Is the CCSD density matrix that of any state? HPCPH with P1–H1 at 2.4 Å, (6e, 6o)

The model geometry is C2, with these bond lengths in Å: each C–P 1.64; P1–H1, P2–H2 1.40. Angles: P1–C–P2 180°, H1–P1–C 99°. Dihedral: H1–P1–P2–H2 −93°. From there P1–H1 is set to 2.4 Å, the pieces moving rigidly. H is the Coulomb Hamiltonian of 6 electrons in the 6 natural orbitals of a singlet CASSCF/cc-pVDZ solution, with 16 inner orbitals kept full. This finite model is defined by its integrals in double precision, and its lower bounds say nothing about the continuum.

Orbitals (main atomic weights):
1: σ(C–P1); P1 3p 43%, C 2p 33%
2: π(C–P1); P1 3p 50%, C 2p 48%
3: σ(P1–H1); H1 1s 50%, P1 3p 42%
4: σ*(P1–H1); H1 1s 48%, P1 3p 42%
5: π*(C–P1); C 2p 48%, P1 3p 48%
6: σ*(C–P1); P1 3p 45%, C 2s 23%

The determinant Φ with occupations |222000⟩ lies at −720.3040 hartree. E is H's lowest singlet eigenvalue, in millihartree (mEh) from there, and −E will be called the correlation energy. Which positivity conditions do the CCSD moments break, and does that take the CCSD energy below E?

Energy bounds are rounded outwards (lower ones down, upper ones up), and the Hartree–Fock, MP2, CCSD and CCSD(T) energies towards E. The bounds' gaps, and the percentages that follow, come from the printed numbers.

⟨H⟩ is linear in the one- and two-electron density matrices (the moments), so its minimum under conditions that every state obeys is a lower bound, here certified in interval arithmetic. The minimizing moments are called the optimum. With annihilators a, occupations n = a†a and their total N, ⟨B†B⟩ ≥ 0 for any linear combination B of monomials aa (D), a†a† (Q) or a†a (G). For aaa (T1) or a†aa (T2), the three-electron terms cancel in ⟨B†B + BB†⟩ ≥ 0. The moments are spin-invariant, and obey the sum rules ⟨X(N − 6)⟩ = ⟨XS_z⟩ = 0 for X = 1 or a†a.

Full CI (175 singlet functions) gives a state Ψ with the leading weights |222000⟩ 0.815, |220200⟩ 0.129, |202020⟩ 0.031, |112011⟩ 0.010, |200220⟩ 0.0050, |022002⟩ 0.0034. Ψ proves E ≤ −109.545 and is numerically exact, so a lower bound's gap to that is its own slack. MP2, CCSD (iterated from the CISD amplitudes) and CCSD(T) are floating-point values for the same H, on the restricted Hartree–Fock solution that Φ relaxes to. Its HOMO–LUMO gap is 0.37 hartree. In mEh from Φ, it lies at −0.283, MP2 at −67.165, CCSD at −109.348 and CCSD(T) at −109.430.

The CCSD moments are symmetrized matrix elements between its left (Λ) and right states. They obey the sum rules and give its energy, but since the two states differ, squares need not be positive. Like the optima, they are uncertified. In this selection, n with no arrow counts both spins, and S is an orbital's spin.
rounded mean of | Ψ | CCSD | DQG+T1+T2 | DQG
n₁ | 1.978 | 1.979 | 1.978 | 1.976
n₂ | 1.911 | 1.911 | 1.911 | 1.898
n₃ | 1.724 | 1.723 | 1.724 | 1.714
n₄ | 0.276 | 0.277 | 0.276 | 0.286
n₅ | 0.089 | 0.089 | 0.089 | 0.102
n₆ | 0.022 | 0.021 | 0.022 | 0.024
a†₄↑a†₄↓a₃↓a₃↑ | −0.342 | −0.342 | −0.342 | −0.344
a†₅↑a†₅↓a₂↓a₂↑ | −0.187 | −0.186 | −0.186 | −0.191
a†₆↑a†₆↓a₁↓a₁↑ | −0.066 | −0.065 | −0.067 | −0.071
S₁·S₆ | −0.007 | −0.007 | −0.007 | −0.007
S₂·S₅ | −0.006 | −0.006 | −0.006 | −0.003

An eigenvalue is the least value of a condition's mean square over B with coefficients of norm 1. For the CCSD moments:
condition | eigenvalue | its operator B
D | −0.00037 | 0.70 a₅↓a₄↑ − 0.70 a₅↑a₄↓ − 0.12 a₅↓a₅↑ + …
Q | −0.00037 | 0.70 a†₂↑a†₃↓ − 0.70 a†₂↓a†₃↑ + …
G | −0.0011 | 0.74 a†₂↑a₅↓ + 0.61 a†₃↑a₄↓ − 0.22 a†₄↑a₃↓ − 0.13 a†₅↑a₂↓ − 0.11 a†₁↑a₆↓ + …
T1 | −0.00005 | 0.74 a₆↑a₂↓a₂↑ − 0.48 a₅↑a₂↓a₁↑ + 0.25 a₅↓a₂↑a₁↑ + 0.23 a₅↑a₂↑a₁↓ − 0.15 a₅↑a₃↓a₂↑ + …
T2 | −0.0024 | 0.52 n₄↑a₃↑ + 0.51 n₄↓a₃↑ − 0.48 a†₃↓a₄↓a₄↑ − 0.36 n₃↓a₃↑ + 0.15 n₅↓a₃↑ + …

CCSD violates D, for example on orbitals 2 [π(C–P1)], 3 [σ(P1–H1)], 4 [σ*(P1–H1)] and 5 [π*(C–P1)]. Take B₁ = a₃↓a₂↑, B₂ = a₃↑a₂↓ and B₃ = a₅↓a₄↑.
rounded mean of | Ψ | CCSD
B₁†B₁ = n₂↑n₃↓ | 0.82484 | 0.81870
B₂†B₂ = n₂↓n₃↑ | 0.82484 | 0.81870
B₃†B₃ = n₄↑n₅↓ | 0.00734 | 0.00174
B₁†B₂ = a†₂↑a†₃↓a₃↑a₂↓ | −0.00123 | −0.00154
B₁†B₃ = a†₂↑a†₃↓a₅↓a₄↑ | 0.03051 | 0.03413
B₂†B₃ = a†₂↓a†₃↑a₅↓a₄↑ | −0.01948 | −0.02042
For B = 2B₁ − B₂ − 40B₃, the last column gives ⟨B†B⟩ = 4×0.81870 + 0.81870 + 1600×0.00174 + 4×0.00154 − 160×0.03413 − 80×0.02042 = −0.21074, against 9.43312 in Ψ.

CCSD violates Q, for example on orbitals 3 [σ(P1–H1)] and 4 [σ*(P1–H1)]. Take B₁ = a†₄↑a†₄↓ and B₂ = a†₃↑a†₃↓.
rounded mean of | Ψ | CCSD
B₁†B₁ = (1−n₄↑)(1−n₄↓) = 1 − n₄↑ − n₄↓ + n₄↑n₄↓ | 0.86034 | 0.85932
B₂†B₂ = (1−n₃↑)(1−n₃↓) = 1 − n₃↑ − n₃↓ + n₃↑n₃↓ | 0.13622 | 0.13633
B₁†B₂ = a₄↓a₄↑a†₃↑a†₃↓ = a†₃↑a†₃↓a₄↓a₄↑ | −0.34231 | −0.34244
In the last column the cross term's size exceeds the Cauchy–Schwarz limit √(0.85932×0.13633) = 0.34227. For B = 2B₁ + 5B₂, ⟨B†B⟩ = 4×0.85932 + 25×0.13633 − 20×0.34244 = −0.00327, against 0.00066 in Ψ.

CCSD violates G, for example on orbitals 2 [π(C–P1)], 3 [σ(P1–H1)], 4 [σ*(P1–H1)] and 5 [π*(C–P1)]. Take B₁ = a†₄↑a₂↑, B₂ = a†₄↓a₂↓ and B₃ = a†₃↑a₅↑.
rounded mean of | Ψ | CCSD
B₁†B₁ = n₂↑(1−n₄↑) = n₂↑ − n₂↑n₄↑ | 0.82456 | 0.81843
B₂†B₂ = n₂↓(1−n₄↓) = n₂↓ − n₂↓n₄↓ | 0.82456 | 0.81843
B₃†B₃ = (1−n₃↑)n₅↑ = n₅↑ − n₃↑n₅↑ | 0.00707 | 0.00148
B₁†B₂ = a†₂↑a₄↑a†₄↓a₂↓ = −a†₂↑a†₄↓a₄↑a₂↓ | 0.00071 | 0.00101
B₁†B₃ = a†₂↑a₄↑a†₃↑a₅↑ = a†₂↑a†₃↑a₅↑a₄↑ | 0.01103 | 0.01371
B₂†B₃ = a†₂↓a₄↓a†₃↑a₅↑ = a†₂↓a†₃↑a₅↑a₄↓ | 0.03051 | 0.03413
For B = B₁ + 2B₂ − 43B₃, the last column gives ⟨B†B⟩ = 0.81843 + 4×0.81843 + 1849×0.00148 + 4×0.00101 − 86×0.01371 − 172×0.03413 = −0.21671, against 11.00177 in Ψ.

CCSD violates T2, for example on orbitals 2 [π(C–P1)], 3 [σ(P1–H1)] and 4 [σ*(P1–H1)]. Take B₁ = a†₃↓a₄↓a₄↑, B₂ = n₂↑a₃↑, B₃ = n₄↑a₃↑ and B₄ = n₄↓a₃↑, with {B₁†, B₂} = 0 (braces are anticommutators).
rounded mean of | Ψ | CCSD
{B₁†, B₁} = (1−n₃↓)n₄↑n₄↓ + n₃↓(1−n₄↑)(1−n₄↓) = n₃↓ − n₃↓n₄↑ − n₃↓n₄↓ + n₄↑n₄↓ | 0.99654 | 0.99562
{B₂†, B₂} = n₂↑n₃↑ + n₂↑(1−n₃↑) | 0.95542 | 0.95544
{B₃†, B₃} = n₃↑n₄↑ + (1−n₃↑)n₄↑ | 0.13795 | 0.13851
{B₄†, B₄} = n₃↑n₄↓ + (1−n₃↑)n₄↓ | 0.13795 | 0.13851
{B₁†, B₃} = a†₄↑a₄↑a₃↑a†₄↑a†₄↓a₃↓ = −a†₄↑a†₄↓a₃↓a₃↑ | 0.34231 | 0.34244
{B₁†, B₄} = a†₄↓a₄↓a₃↑a†₄↑a†₄↓a₃↓ = −a†₄↑a†₄↓a₃↓a₃↑ | 0.34231 | 0.34244
{B₂†, B₃} = n₂↑n₃↑n₄↑ + n₂↑(1−n₃↑)n₄↑ = n₂↑n₄↑ | 0.13086 | 0.13702
{B₂†, B₄} = n₂↑n₃↑n₄↓ + n₂↑(1−n₃↑)n₄↓ = n₂↑n₄↓ | 0.13156 | 0.13803
{B₃†, B₄} = n₃↑n₄↑n₄↓ + (1−n₃↑)n₄↑n₄↓ = n₄↑n₄↓ | 0.13625 | 0.13634
For B = 14B₁ + 6B₂ − 19B₃ − 22B₄, the last column gives ⟨B†B + BB†⟩ = 196×0.99562 + 36×0.95544 + 361×0.13851 + 484×0.13851 − 532×0.34244 − 616×0.34244 − 228×0.13702 − 264×0.13803 + 836×0.13634 = −0.24305, against 2.64991 in Ψ.

The lower bounds L are:
conditions | L | gap over −E | seconds
DQ | −247.429 | 126% | 0.09
DQG | −113.534 | 3.6% | 0.2
DQG+T1 | −110.334 | 0.72% | 0.3
DQG+T1+T2 | −109.677 | 0.12% | 1.6
Each comes with an identity ⟨H⟩ − L = a sum of squares, which holds for any moments that obey the sum rules. Split by condition, the certificates found give, in mEh:
certificate | moments | D | Q | G | T1 | T2 | rounding | ⟨H⟩ − L
DQ | Ψ | 69.630 | 68.252 | – | – | – | 0.002 | 137.884
DQ | CCSD | 69.974 | 68.107 | – | – | – | 0.000 | 138.081
DQG | Ψ | 0.511 | 0.373 | 3.104 | – | – | 0.001 | 3.989
DQG | CCSD | 0.537 | 0.371 | 3.278 | – | – | 0.000 | 4.186
DQG+T1 | Ψ | 0.039 | 0.032 | 0.567 | 0.150 | – | 0.001 | 0.789
DQG+T1 | CCSD | −0.013 | −0.038 | 0.896 | 0.141 | – | 0.000 | 0.986
DQG+T1+T2 | Ψ | 0.004 | 0.003 | 0.059 | 0.004 | 0.062 | 0.000 | 0.132
DQG+T1+T2 | CCSD | −0.005 | −0.027 | 0.150 | 0.010 | 0.200 | 0.001 | 0.329

CCSD is at least 0.197 mEh above E (about 0.18% of −E), although no state has its moments. CCSD(T) is at least 0.115 mEh above E (about 0.10% of −E). MP2 is at least 42.380 mEh above E (about 39% of −E).